Boundary terms in a cluster bound for the Hubbard model on the dimerized chain at n = 1

Spin-½ electrons move on an infinite one-dimensional lattice with sites A and B in each cell. Each cell's bonds, with the far end's cell offset in brackets, are of two types:
  α (strong): A–B, with t = 1
  β (weak): B–A(1), with t = 0.5
Each site has two bonds.

  H = −Σ_bonds t T_ij + Σ_sites (U/2) q_i²,

with T_ij = Σ_σ (c†_iσ c_jσ + h.c.) and q_i = n_i − 1. Here U = 2. There is n = 1 electron per site, and e is the ground-state energy per site.

Take the cluster A0 B0 A1 B1 A2 B2, with sites numbered 1 to 6 in that order. Sites are named by position, so B1 is site B of cell 1. Which equalities between the means of equivalent operators raise its lower bound on e most, starting from equal weights?

Bounds are rounded outwards (lower ones down, upper ones up). Gaps and percentages come from the printed numbers.

Averaging a ground state over the lattice's symmetries keeps its energy and gives equivalent terms equal means. All sites are equivalent. So if a cluster operator h has the same total coefficient, for each type of term, as one cell of H, then 2e = ⟨h⟩, which is at least the lowest level λ of h over all sectors of particle number and Sᶻ. Particle–hole symmetry makes a chemical potential unnecessary. A cluster's means refer to the lowest state of h, or to a mixture if there are several. The cluster has the bonds α 12 34 56, β 23 45. Equal weights give
  h = −(1/3)(T_12 + T_34 + T_56) − 0.25(T_23 + T_45) + (1/3)(q_1² + q_2² + q_3² + q_4² + q_5² + q_6²),
and e ≥ −0.69420. The largest sector has 400 states. Some of the means that should agree are (uncertified)
  q_1² 0.283, q_2² 0.311, q_3² 0.315;
  T_12 1.701, T_34 1.628.

Upper bounds come from trial states. Uncorrelated sites, filled at random so as to minimize just the on-site terms, have energy 0. A Hartree–Fock state (local spins up to 0.15, hardly any net spin) gives e ≤ −0.56511. Matrix-product states of bond dimension 16 and 40 give e ≤ −0.66789 and −0.66802. A gap is the distance from a lower bound to −0.66802, relative to the energy 0.66802 gained over the uncorrelated sites.

If operators F and G are equivalent in the lattice, a multiple of F − G may be added to h, and the best one forces ⟨F⟩ = ⟨G⟩. Below, operators are averaged over the permutations generated by (1 6)(2 5)(3 4). We write S_i for the spin at i, X_ij = Σ_σ (c†_iσ c_jσ + h.c.)(n_i,−σ − ½) and Y_ij = Σ_σ (c†_iσ c_jσ + h.c.)(n_i,−σ − n_j,−σ)². For the five types of operator whose means disagree most, among simple ones on up to three orbitals, imposing just the most violated relation gives
  Y_12 − Y_34, with mean 0.135: e ≥ −0.69108;
  q_3² T_56 − q_1² T_34, with mean 0.074: e ≥ −0.69171;
  T_12 − T_34, with mean 0.073: e ≥ −0.69324;
  S_3·S_4 − S_1·S_2, with mean 0.048: e ≥ −0.69154;
  q_3² − q_1², with mean 0.032: e ≥ −0.69351.
Each step below makes such trials and keeps the best, reoptimizing all coefficients. An arrow is a translation, and ~ another symmetry.
step | F | G | their sites | ⟨F⟩, ⟨G⟩ before | both after | lower bound | its rise as a share of the starting gap
1 | Y_12 | Y_34 | A0 B0 → A1 B1 | 1.615, 1.480 | 1.584 | −0.69108 | 12%
2 | q_3² | q_1² | A1 → A0 | 0.344, 0.258 | 0.306 | −0.67752 | 52%
3 | X_35 | X_13 | A1 A2 → A0 A1 | −0.015, −0.031 | −0.022 | −0.67725 | 1.0%
4 | T_12 | T_34 | A0 B0 → A1 B1 | 1.702, 1.696 | 1.702 | −0.67702 | 0.9%
5 | S_3·S_4 | S_1·S_2 | A1 B1 → A0 B0 | −0.473, −0.478 | −0.475 | −0.67669 | 1.3%

Steps 1, 3 and 5 bring in operators that h did not contain. Rounded to three decimals, the final certificate adds to h
  0.082(Y_12 − Y_34) + 0.485(q_3² − q_1²) + 0.015(X_35 − X_13) + 0.255(T_12 − T_34) + 0.228(S_3·S_4 − S_1·S_2).
With 0, 1, 2, … electrons the lowest levels are about 2.00, 0.76, −0.33, −0.79, −1.18, −1.28, −1.353, −1.28, −1.18, −0.79, −0.33, 0.76, 2.00. The proved minimum gives e ≥ −1.35338/2 = −0.67669.

Optimizing the weights of H's terms imposes 3 relations and gives −0.67676. Whole families, with P_ij = c†_i↑ c†_i↓ c_j↓ c_j↑ + h.c., S_ij = ½ c†_i σ c_j + h.c. (σ being the Pauli matrices) and R_kij = c†_k↑ c†_k↓ (c_i↓ c_j↑ + c_j↓ c_i↑) + h.c., add to that:
family | more relations | lower bound | share of that gap closed
+ X_ij | 2 | −0.67661 | 1.7%
+ S_i·S_j | 2 | −0.67662 | 1.6%
+ q_k² T_ij | 4 | −0.67662 | 1.6%
+ q_k² S_i·S_j | 6 | −0.67662 | 1.6%
+ R_kij | 2 | −0.67665 | 1.3%
+ P_ij | 2 | −0.67666 | 1.1%
+ S_k·S_ij | 2 | −0.67667 | 1.0%
+ q_k T_ij | 2 | −0.67667 | 1.0%
+ q_i q_j | 2 | −0.67668 | 0.9%
+ Y_ij | 1 | −0.67675 | 0.1%
+ q_i² q_j² | 2 | −0.67675 | 0.1%
+ the families on up to two orbitals together | 11 | −0.67659 | 1.9%
+ the families on up to three orbitals together | 27 | −0.67659 | 1.9%
The first eight families' largest mismatches at the optimized weights are X_24 0.056 against X_31 0.046; S_2·S_4 0.024 against S_1·S_3 0.020; q_3² T_14 −0.154 against q_2² T_14 −0.163; q_3² S_2·S_4 −0.010 against q_2² S_1·S_3 −0.013; R_213 0.198 against R_324 0.192; P_13 −0.005 against P_24 −0.008; S_1·S_24 0.187 against S_3·S_46 0.176; q_3 T_24 −0.192 against q_2 T_13 −0.198.
The last row took 0.3 s from a warm start, and the five chosen relations reach 99.4% of its gain over their starting point.

The gap 0.00857 of the best bound splits among the terms of H by the difference of their uncertified means:
term | coefficient per site | mean in the bound | in the best trial state | part of the gap
q_i² | 1 | 0.3045 | 0.2967 | −0.0078
T_ij on α bonds | −0.5 | 1.7020 | 1.7224 | −0.0102
T_ij on β bonds | −0.25 | 0.5205 | 0.4143 | 0.0266

Result: −0.67659 ≤ e ≤ −0.66802, a gap of 1.3%. The lower bound comes from adding the families on up to two orbitals together, by a separate certificate that is not shown. The best mean-field energy found, −0.56511, is too high by 0.10291 to 0.11148.